Coupled CH₃ tops in acetone cyanohydrin

In acetone cyanohydrin (SMILES CC(C)(O)C#N), with the dihedral C(also bonded to N)–C–O–H near 65°, top 1 is a CH₃ on C and top 2 a CH₃ on C. Let φᵢ be top i's angle from the potential's minimum, right-handed about the bond that points out to it. With pᵢ = −i∂/∂φᵢ, yᵢ = 1 − cos 3φᵢ and sᵢ = sin 3φᵢ, the model on the torus is, in cm⁻¹,

H = 5.34p₁² + 5.32p₂² − 0.06p₁p₂ + 711y₁ + 643y₂ + 88y₁y₂ − 102s₁s₂.

The potential was fitted to MP2/def2-TZVP energies of relaxed structures (rms error 9 cm⁻¹), and the kinetic terms come from the moments of inertia; the rounded numbers define H. Each pᵢ is conserved modulo 3. Let E(σ₁,σ₂) be the lowest level with pᵢ ≡ σᵢ, and bound E(0,0), E(1,0), E(0,1), E(1,1) and E(1,−1) well enough to order them. All claims are about this model, not about experiment.

Bounds, including derived ones and the separated tops' levels, are rounded outwards (lower ones down, upper ones up), unless marked ≈. The percentage comes from the printed numbers.

First separate the tops, using −0.06p₁p₂ ≥ −0.03(p₁² + p₂²), 88y₁y₂ ≥ 0 and −102s₁s₂ ≥ −51(s₁² + s₂²). Then H ≥ h₁ + h₂, with h₁ = 5.31p₁² + 711y₁ − 51s₁² and h₂ = 5.29p₂² + 643y₂ − 51s₂². Plane waves with a bounded tail give their two lowest levels from below: h₁ has 118.957 and 353.079 for σ = 0, and 118.957 and 353.079 for σ = ±1; h₂ has 111.973 and 332.406 for σ = 0, and 111.973 and 332.406 for σ = ±1. The sum of the two tops' lowest levels bounds a sector's lowest level. The smaller sum with one top excited, β, bounds its next level.

In every sector the separable bound is 230.93, and β = 451.363.

Against the upper bound E(0,0) ≤ 248.897918 found below, this is 18.0 too low (7.2% of E(0,0), in 400 ms), whereas the product state closest to the last Ritz vector below gives E(0,0) ≤ 249.42, 0.52 higher. Switching on one coupling at a time (uncertified), −0.06p₁p₂ moves the level by −0.00096 and leaves a slack of 0.68; 88y₁y₂ moves the level by 0.77 and leaves a slack of 0.78; −102s₁s₂ moves the level by −0.57 and leaves a slack of 16.

In waves with pᵢ = σᵢ + 3kᵢ, the diagonal is the kinetic energy plus 1442, and the elements for a step in (p₁, p₂) are −399.5 for ±(3, 0), −365.5 for ±(0, 3), 47.5 for ±(3, 3) and −3.5 for ±(3, −3). Keep |kᵢ| ≤ M. The Ritz vector's mean and variance, evaluated exactly, go into Temple's inequality with β. In the table it first beats the separable bound at M = 3, where it is 252.43 − 4014.4/(451.363 − 252.43) ≈ 232.3 for E(0,0). Differences between sectors are taken before the levels' bounds are rounded.

M | E(0,0) | E(1,0) − E(0,0) | E(0,1) − E(0,0) | E(1,1) − E(1,−1) | time
1 | [−110385, 451] | no bound | no bound | no bound | –
2 | [129, 283] | [−158, 156] | [−157, 156] | [−166, 166] | 20 ms
3 | [232, 253] | [−22, 21] | [−22, 21] | [−25, 25] | 30 ms
4 | [247.4, 249.2] | [−2.0, 1.7] | [−1.9, 1.7] | [−2.4, 2.4] | 50 ms
5 | [248.834, 248.905] | [−0.10, 0.08] | [−0.09, 0.08] | [−0.12, 0.12] | 70 ms
6 | [248.8963, 248.8981] | [−0.0027, 0.0018] | [−0.0023, 0.0018] | [−0.0034, 0.0034] | 100 ms
7 | [248.897894, 248.897920] | [−4.5×10⁻⁵, 2.8×10⁻⁵] | [−3.2×10⁻⁵, 2.8×10⁻⁵] | [−6×10⁻⁵, 6×10⁻⁵] | 200 ms
8 | [248.897917, 248.897918] | [0.41×10⁻⁶, 1.16×10⁻⁶] | [2.01×10⁻⁶, 2.59×10⁻⁶] | [−7×10⁻⁷, 7×10⁻⁷] | 200 ms
9 | [248.897917, 248.897918] | [9.059×10⁻⁷, 9.110×10⁻⁷] | [2.3479×10⁻⁶, 2.3516×10⁻⁶] | [−4.3×10⁻⁹, 4.3×10⁻⁹] | 400 ms
10 | [248.897917, 248.897918] | [9.0939×10⁻⁷, 9.0942×10⁻⁷] | [2.3500×10⁻⁶, 2.3501×10⁻⁶] | [−2.1×10⁻¹¹, 2.1×10⁻¹¹] | 400 ms
11 | [248.897917, 248.897918] | [9.0941×10⁻⁷, 9.0942×10⁻⁷] | [2.3500×10⁻⁶, 2.3501×10⁻⁶] | [−8×10⁻¹⁴, 7×10⁻¹⁴] | 400 ms
12 | [248.897917, 248.897918] | [9.0941×10⁻⁷, 9.0942×10⁻⁷] | [2.3500×10⁻⁶, 2.3501×10⁻⁶] | [−8.27×10⁻¹⁵, −7.91×10⁻¹⁵] | 700 ms
13 | [248.897917, 248.897918] | [9.0941×10⁻⁷, 9.0942×10⁻⁷] | [2.3500×10⁻⁶, 2.3501×10⁻⁶] | [−8.0904×10⁻¹⁵, −8.0897×10⁻¹⁵] | 800 ms

The sign of E(1,0) − E(0,0) is fixed at M = 8, the sign of E(0,1) − E(0,0) is fixed at M = 8 and the sign of E(1,1) − E(1,−1) is fixed at M = 12. The last row's bounds also put E(0,1) − E(1,0) in [1.4406×10⁻⁶, 1.4407×10⁻⁶] and E(1,1) − E(0,1) in [9.0941×10⁻⁷, 9.0942×10⁻⁷], so the order in acetone cyanohydrin is E(0,0) < E(1,0) < E(0,1) < E(1,1) < E(1,−1). The splitting E(1,0) − E(0,0) is 27.263 to 27.264 kHz. For independent tops the splittings would add; here the mean of E(1,±1) departs from that by an amount in [2.26×10⁻¹⁴, 2.27×10⁻¹⁴]. Alone, and uncertified, −0.06p₁p₂ would make E(1,1) − E(1,−1) equal to −3.9×10⁻¹⁵, and −102s₁s₂ to 7.1×10⁻¹⁶.

Gaps and ratios use the printed bounds unless stated. Intermediate decimals and uncertified values are each rounded from full precision. The conclusions use the row M = 13.